Pairing of 10 active electrons in shells of a circular disc: quasi-spin bounds

Above seven frozen levels, the model keeps six levels at ε = 0, 0.4, 0.6, 2.4, 2.8, 3.2 (in model units), with room for Ω = 2, 1, 2, 2, 2, 2 time-reversed pairs. All 10 electrons are paired (seniority 0). With p_j pairs in level j, and S₊ = Σ S_j₊ creating a pair in any state,
H = 0.8 p₂ + 1.2 p₃ + 4.8 p₄ + 5.6 p₅ + 6.4 p₆ − G S₊S₋, G = 1.5.
Bound the lowest energy E in this sector.

Bounds are rounded outwards (lower ones down, upper ones up), and the terms that go into them to the safe side. Gaps come from the printed numbers, unless stated otherwise.

The levels are quasi-spins 1, 1/2, 1, 1, 1, 1, with S_j₊S_j₋ = p_j(Ω_j − p_j + 1). The Fermi sea p = (2, 1, 2, 0, 0, 0) gives E ≤ 3.2 − 1.5·(2·1 + 1·1 + 2·1) = −4.3. The total quasi-spin is ≤ 11/2, so its Casimir gives S₊S₋ ≤ 5·7 = 35 and E ≥ 3.2 − 1.5·35 = −49.3. The state φ that attains 35 fills each level to 5/11, and has energy (5/11)·36.8 − 52.5 ≤ −35.7.

Cauchy–Schwarz. With weights w = 0.19, 0.11, 0.19, 0.18, 0.17, 0.16 of sum 1, S₊S₋ ≤ Σ S_j₊S_j₋/w_j, so H ≥ Σ f_j(p_j) with convex f_j:
f₁ = −(1.5/0.19) p(3 − p), increments −15.8, 0
f₂ = 0.8 p − (1.5/0.11) p(2 − p), increments −12.8
f₃ = 1.2 p − (1.5/0.19) p(3 − p), increments −14.6, 1.2
f₄ = 4.8 p − (1.5/0.18) p(3 − p), increments −11.9, 4.8
f₅ = 5.6 p − (1.5/0.17) p(3 − p), increments −12.0, 5.6
f₆ = 6.4 p − (1.5/0.16) p(3 − p), increments −12.4, 6.4
The 5 smallest increments end at −12.0 (next: −11.9) and give p = (1, 1, 1, 0, 1, 1), so E ≥ −15.79 − 12.84 − 14.59 + 0 − 12.05 − 12.35 ≥ −67.7.

Schur complement. The state φ draws 5 of 11 places without replacement, so its energy variance is (5·6/10)·[194.24/11 − (36.8/11)²] ≤ 19.4. Orthogonal to φ the quasi-spin is ≤ 9/2, so S₊S₋ ≤ 4·6 and H ≥ 3.2 − 1.5·24 = −32.8. With φ's energy rounded down, the lower root of (−35.78 − E)(−32.8 − E) = 19.4 gives E ≥ −38.94.

Barta. No off-diagonal element of H is positive, so E is at least the least local energy Hψ/ψ of any ψ > 0. With the amplitude Π x_j^p_j on each placement of the 5 pairs, Hψ/ψ = Σ 2ε_j p_j − G[5 + (Σ p_j/x_j)(Σ (Ω_j − p_j) x_j)]. For x = 1, 0.978, 0.964, 0.758, 0.727, 0.697, the five lowest of the 96 fillings p and the highest are
(2, 1, 2, 0, 0, 0): 3.2 − 1.5·(5 + 5.0972·4.364) ≥ −37.67
(0, 0, 0, 2, 1, 2): 28 − 1.5·(5 + 6.884·5.633) ≥ −37.67
(0, 0, 0, 1, 2, 2): 28.8 − 1.5·(5 + 6.939734·5.664) ≥ −37.66
(2, 1, 0, 2, 0, 0): 10.4 − 1.5·(5 + 5.6611·4.776) ≥ −37.66
(0, 0, 0, 2, 2, 1): 27.2 − 1.5·(5 + 6.8243·5.603) ≥ −37.66
(0, 1, 2, 0, 0, 2): 16 − 1.5·(5 + 5.967·4.97) ≥ −35.99
So E ≥ −37.67.

Two-level pieces. Write H as a sum of five pieces, each with one step of the spectrum and a share of G, so that E is at least the sum of their minima. With q pairs above level k, a piece is tridiagonal in q, for two quasi-spins that Perron–Frobenius makes maximal.
k | piece | quasi-spins | q | lowest ≥
1 | 0.8 q − 0.15 S₊S₋ | 1, 9/2 | 3 to 5 | −2.151
2 | 0.4 q − 0.09 S₊S₋ | 3/2, 4 | 2 to 5 | −1.793
3 | 3.6 q − 0.915 S₊S₋ | 5/2, 3 | 0 to 5 | −23.169
4 | 0.8 q − 0.195 S₊S₋ | 7/2, 2 | 0 to 4 | −5.575
5 | 0.8 q − 0.15 S₊S₋ | 9/2, 1 | 0 to 2 | −4.685
Piece 1 has diagonal (−1.05, −0.7, 0.25) and off-diagonal −0.15·(√48, √50). Shifted by 2.151, its pivots are 1.10, 0.470, 0.0078 > 0.
Piece 2 has diagonal (−0.73, −0.78, −0.47, 0.2) and off-diagonal −0.09·(√54, √80, √60). Shifted by 1.793, its pivots are 1.06, 0.602, 0.246, 0.015 > 0.
Piece 5 has diagonal (−3.75, −3.1, −1.85) and off-diagonal −0.15·(√50, √48). Shifted by 4.685, its pivots are 0.935, 0.382, 0.0062 > 0.
Summing all five, E ≥ −37.373.

The projected BCS state (S₁₊ + 0.95 S₂₊ + 0.93 S₃₊ + 0.74 S₄₊ + 0.71 S₅₊ + 0.68 S₆₊)⁵|0⟩/5! has a squared norm of about 68.7, the t⁵ coefficient of (1 + t)² (1 + 0.9025 t) (1 + 0.8649 t)² (1 + 0.5476 t)² (1 + 0.5041 t)² (1 + 0.4624 t)². It has ⟨p⟩ ≈ 1.13, 0.538, 1.05, 0.803, 0.760, 0.716 and, from unrounded values, Σ 2ε_j⟨p_j⟩ ≤ 14.3809 and ⟨S₊S₋⟩ ≥ 34.21944, so E ≤ 14.3809 − 1.5·34.21944 ≤ −36.948. Barta's least and greatest local energies Hψ/ψ for a converged ψ > 0 (96 components, 20 ms) give −36.950 ≤ E ≤ −36.949, with ⟨p⟩ ≈ 1.13, 0.539, 1.05, 0.809, 0.759, 0.711. That upper bound is a gain of 32.649 on the sea, of which this projected state misses 0.0031%.

The column G = 1.5 gives the gap from each lower bound above to −36.949, as a share of that gain. The other two use their own gains, and retuned, unrounded bounds.
method | G = 0.375 | G = 1.5 | G = 6 | time
Casimir | 368% | 38% | 7.9% | <1 ms
Cauchy–Schwarz | 258% | 94% | 72% | 40 ms
Schur | 269% | 6.1% | 0.044% | <1 ms
Barta | 65% | 2.2% | 0.11% | 60 ms
two-level pieces | 38% | 1.3% | 0.065% | 0.1 s